Three lower bounds compared for a quartic-plus-sextic potential on the line

(a) A particle on the line has H = −d²/dx² + V with V = 4x⁶ + x⁴/4 (ħ²/2m = 1). E₀ is its lowest energy. Bound E₀ by a solvable potential, by a factorization and by Temple's inequality.
(b) As in (a), with V = 4x⁶ + 9x⁴.

Bounds are rounded outwards (lower ones down, upper ones up), and energy variances are rounded up. Gaps, percentages and ratios of misses come from the rounded numbers as printed.

(a) The ground state has no node, so work among even states. By symmetry all formulas are written for x > 0.

The harmonic potential V₀ = x² has levels eₙ = 4n + 1. Since
  V − V₀ + 1/5 = 4x⁶ + x⁴/4 − x² + 1/5 = 4x²(x² − 1/4)² + (9/4)(x² − 5/18)² + 19/720 ≥ 0
min–max gives E₀ ≥ 1 − 1/5 = 4/5.

For real W(x), integrating ‖ψ′ + Wψ‖² by parts gives H = A†A + U, with A = d/dx + W and U = V + W′ − W² (W(0) = 0 leaves no boundary term). As A†A ≥ 0, E₀ ≥ inf U, and a number lies under U if the difference can be written with no negative term. With W = bx³ + ax, U = (4 − b²)x⁶ + (1/4 − 2ab)x⁴ + (3b − a²)x² + a, and inf U is largest near a = 1.56 and b = 1.17. For W = 6x³/5 + 31x/20,
  W′ = 18x²/5 + 31/20 and W² = 36x⁶/25 + 93x⁴/25 + 961x²/400
  U = 64x⁶/25 − 347x⁴/100 + 479x²/400 + 31/20
  U − 31/20 = 64x⁶/25 − 347x⁴/100 + 479x²/400 = (64/25)x²(x² − 347/512)² + 443x²/20480 ≥ 0
so E₀ ≥ 31/20 = 1.55.

Let E₁ be the next level in this sector. The harmonic potential V₀ = 9x² has levels eₙ = 3(4n + 1). Since
  V − V₀ + 26/5 = 4x⁶ + x⁴/4 − 9x² + 26/5 = 4x²(x² − 1)² + (65/8)(x² − 4/5)² + x⁴/8 ≥ 0
min–max gives E₁ ≥ 15 − 26/5 = 49/5. If E₁ ≥ ρ, then (H − E₀)(H − ρ) ≥ 0, so a state of mean energy η < ρ and variance σ² gives Temple's bounds η − σ²/(ρ − η) ≤ E₀ ≤ η.

For ψ = φ = e^(−3x²/2), (H − 3)ψ = (4x⁶ + x⁴/4 − 9x²)φ. Averaging over the normalized φ², ⟨xⁿ⁺²⟩/⟨xⁿ⟩ = (n + 1)/6, so ⟨x²⟩ = 1/6, ⟨x⁴⟩ = 1/12, ⟨x⁶⟩ = 5/72, ⟨x⁸⟩ = 35/432, ⟨x¹⁰⟩ = 35/288 and ⟨x¹²⟩ = 385/1728. Then
  (ψ, (H − 3)ψ) = ⟨4x⁶ + x⁴/4 − 9x²⟩ = 5/18 + 1/48 − 3/2 = −173/144
  ‖(H − 3)ψ‖² = ⟨16x¹² + 2x¹⁰ − 1151x⁸/16 − 9x⁶/2 + 81x⁴⟩ = 385/108 + 35/144 − 40285/6912 − 5/16 + 27/4 = 10177/2304
so η = 3 − 173/144 = 259/144 and σ² = 10177/2304 − (173/144)² = 1927/648. Thus E₀ ≥ 259/144 − (1927/648)/(49/5 − 259/144) > 1.426.

So 1.550 ≤ E₀ ≤ 1.799, a gap of 15% of the zero-point energy. Numerically (uncertified) E₀ ≈ 1.6491. On the same scale the lower bounds 0.800, 1.550 and 1.426 miss it by 51%, 6.0% and 14%, and the upper by 9.1%. Here the factorization comes 0.2231/0.0991 ≈ 2.3 times closer than Temple's inequality.

(b) The harmonic potential V₀ = 4x² has levels eₙ = 2(4n + 1). Since
  V − V₀ + 1/2 = 4x⁶ + 9x⁴ − 4x² + 1/2 = 8(x² − 1/4)² + 4x⁶ + x⁴ ≥ 0
min–max gives E₀ ≥ 2 − 1/2 = 3/2.

With W = kx³ + bx² + ax, U = (4 − k²)x⁶ − 2bkx⁵ + (−2ak − b² + 9)x⁴ − 2abx³ + (3k − a²)x² + 2bx + a, and inf U is largest near a = 2.40, b = −0.0217 and k = 1.96. For W = 39x³/20 − x²/50 + 12x/5,
  W′ = 117x²/20 − x/25 + 12/5 and W² = 1521x⁶/400 − 39x⁵/500 + 23401x⁴/2500 − 12x³/125 + 144x²/25
  U = 79x⁶/400 + 39x⁵/500 − 901x⁴/2500 + 12x³/125 + 9x²/100 − x/25 + 12/5
  U − 4791/2000 = (x − 2/3)²[(x − 1/4)²(79x²/400 + 5281x/12000 + 701/4800) + (1/16)(x − 1/8)² + 97x/64000 + 1/48000] + 2923x⁴/480000 + 109x³/21600 ≥ 0
so E₀ ≥ 4791/2000 = 2.3955.

The harmonic potential V₀ = 16x² has levels eₙ = 4(4n + 1). Since
  V − V₀ + 23/4 = 4x⁶ + 9x⁴ − 16x² + 23/4 = (x² − 1/2)²(4x² + 5) + 8(x² − 3/4)² ≥ 0
min–max gives E₁ ≥ 20 − 23/4 = 57/4.

For ψ = φ = e^(−2x²), (H − 4)ψ = (4x⁶ + 9x⁴ − 16x²)φ. Averaging over the normalized φ², ⟨xⁿ⁺²⟩/⟨xⁿ⟩ = (n + 1)/8, so ⟨x²⟩ = 1/8, ⟨x⁴⟩ = 3/64, ⟨x⁶⟩ = 15/512, ⟨x⁸⟩ = 105/4096, ⟨x¹⁰⟩ = 945/32768 and ⟨x¹²⟩ = 10395/262144. Then
  (ψ, (H − 4)ψ) = ⟨4x⁶ + 9x⁴ − 16x²⟩ = 15/128 + 27/64 − 2 = −187/128
  ‖(H − 4)ψ‖² = ⟨16x¹² + 72x¹⁰ − 47x⁸ − 288x⁶ + 256x⁴⟩ = 10395/16384 + 8505/4096 − 4935/4096 − 135/16 + 12 = 83043/16384
so η = 4 − 187/128 = 325/128 and σ² = 83043/16384 − (187/128)² < 2.94. Thus E₀ ≥ 325/128 − 2.94/(57/4 − 325/128) > 2.2880.

So 2.3955 ≤ E₀ ≤ 2.5391, a gap of 6.0% of the zero-point energy. Numerically (uncertified) E₀ ≈ 2.39879. On the same scale the lower bounds 1.5000, 2.3955 and 2.2880 miss it by 37%, 0.14% and 4.6%, and the upper by 5.8%. Here the factorization comes 0.11079/0.00329 ≈ 34 times closer than Temple's inequality.